Free energy of the Ising antiferromagnet on the square lattice

The infinite square lattice has a site at each integer (x,y). Bonds join sites that differ by (1,0) or (0,1). Each site has a spin + or −, and δᵢⱼ is 1 for equal spins and 0 otherwise. The Boltzmann weight has a factor (1/3)^δᵢⱼ for each bond. Up to a shift of the energy's zero, that is H = −ΣJσᵢσⱼ with βJ = −0.549. Bound κ = lim Z^(1/N), where Z sums these weights on a rectangle of N sites with free boundaries. The free energy per site is −kT ln κ.

Bounds are rounded outwards (lower ones down, upper ones up), and the gaps between them come from the printed numbers.

Let λₙ and μₙ be the growth factors of Z per row on an open strip and on a cylinder, with rows of n sites. Building Z column by column instead uses a matrix S that is symmetric, because the weights are mirror symmetric. Rayleigh's principle for S, with half of a strip as trial vector, gives κ^(n−m) ≥ λₙ/λₘ for odd m < n, and tr Sⁿ gives κⁿ ≤ μₙ for even n (Calkin–Wilf).

Each growth factor is the top eigenvalue of a transfer matrix T. Rows equivalent under spatial symmetry or exchanging + with − form one class. Entry (i, j) sums the weights of all rows of class j that can follow one of class i.

Strip of 1, on + alone: λ₁ = 4/3.
Strip of 2, on ++, +−: 27T = [10 18; 6 30], so λ₂ = (20 + 4√13)/27 ≈ 1.2749.
Cylinder of 2, joined both ways round, on ++, +−: 81T = [10 54; 6 90], so μ₂ = (50 + 2√481)/81 ≈ 1.1588.
Strip of 3, on +++, ++−, +−+: 243T = [28 72 108; 12 120 108; 12 72 252] maps (16, 18, 29) to (4876, 5484, 8796), so 8796/29 ≤ 243λ₃ ≤ 4876/16. Numerically, λ₃ ≈ 1.2495.
Cylinder of 3, on +++, ++−: 729T = [28 324; 12 468], so μ₃ = (248 + 8√817)/729 ≈ 0.65386.
Strip of 4, on ++++, +++−, ++−+, ++−−, +−+−, +−−+: 2187T = [82 180 540 54 486 162; 30 300 324 90 810 270; 30 108 900 90 810 270; 18 180 540 246 486 162; 18 180 540 54 2214 162; 18 180 540 54 486 738] maps (20, 26, 31, 21, 54, 25) to (54488, 70824, 83688, 57240, 146520, 67608), so 83688/31 ≤ 2187λ₄ ≤ 57240/21. Numerically, λ₄ ≈ 1.2397.
Cylinder of 4, on ++++, +++−, ++−−, +−+−: 6561T = [82 1080 324 1458; 30 1224 540 2430; 18 1080 900 1458; 18 1080 324 6642] maps (13, 20, 14, 46) to (94270, 144210, 101502, 331902), so 144210/20 ≤ 6561μ₄ ≤ 94270/13. Numerically, μ₄ ≈ 1.0998.
Strip of 5, on +++++, ++++−, +++−+, +++−−, ++−++, ++−+−, ++−−+, +−++−, +−+−+, +−−−+: 19683T = [244 504 1512 216 756 1944 648 1944 2916 324; 84 840 648 360 324 3240 648 3240 2916 756; 84 216 2520 360 324 1944 1080 3240 6804 324; 36 360 1080 984 324 3240 1080 1944 2916 324; 84 216 648 216 2196 4536 1512 1944 2916 324; 36 360 648 360 756 7560 648 3240 6804 324; 36 216 1080 360 756 1944 2520 3240 2916 756; 36 360 1080 216 324 3240 1080 8856 2916 324; 36 216 1512 216 324 4536 648 1944 19764 756; 36 504 648 216 324 1944 1512 1944 6804 2196] maps (12, 14, 21, 13, 15, 25, 14, 18, 47, 20) to (292080, 336480, 514800, 320448, 366480, 617760, 336528, 434880, 1144368, 497232), so 336480/14 ≤ 19683λ₅ ≤ 497232/20. Numerically, λ₅ ≈ 1.2393.

Each eigenvalue lies between a Rayleigh quotient and the largest ratio (Tv)ᵢ/vᵢ of a positive vector (Collatz–Wielandt), and what follows uses those enclosures unrounded, or the exact values. The table skips some odd n, takes the best m, and gives the least gap so far in ln κ over the estimated entropy, Δ ≈ 0.10 per site.
n | m | κ ≥ | κ ≤ | gap/Δ | time
2 | 1 | 0.9561 | 1.0765 | 119% | <0.01 s
3 | 1 | 0.9680 | – | 106% | <0.01 s
4 | 3 | 0.9922 | 1.0241 | 32% | <0.01 s
5 | 3 | 0.9959 | – | 28% | <0.01 s
6 | 5 | 1.0047 | 1.0181 | 13% | <0.01 s
8 | 7 | 1.0107 | 1.0168 | 6.0% | <0.01 s
10 | 9 | 1.0136 | 1.0164 | 2.8% | 0.01 s
12 | 11 | 1.0150 | 1.0163 | 1.3% | 0.05 s
14 | 13 | 1.01569 | 1.01625 | 0.55% | 0.2 s
16 | 15 | 1.01598 | 1.01624 | 0.26% | 0.8 s

Parity matters here: μ₃^(1/3) = 0.868 is below κ.

Altogether 0.01585 ≤ ln κ ≤ 0.01611. With all weights raised to the powers 1 ∓ 0.05, μ₁₆ gives κ ≤ 1.02111 and κ ≤ 1.01258. As ln κ is convex in that power, chords to κ ≥ 1.01598 bound its slope, the mean log weight per site: −0.101 ≤ ⟨ln w⟩ ≤ −0.067. So the entropy has 0.082 ≤ ln κ − ⟨ln w⟩ ≤ 0.118.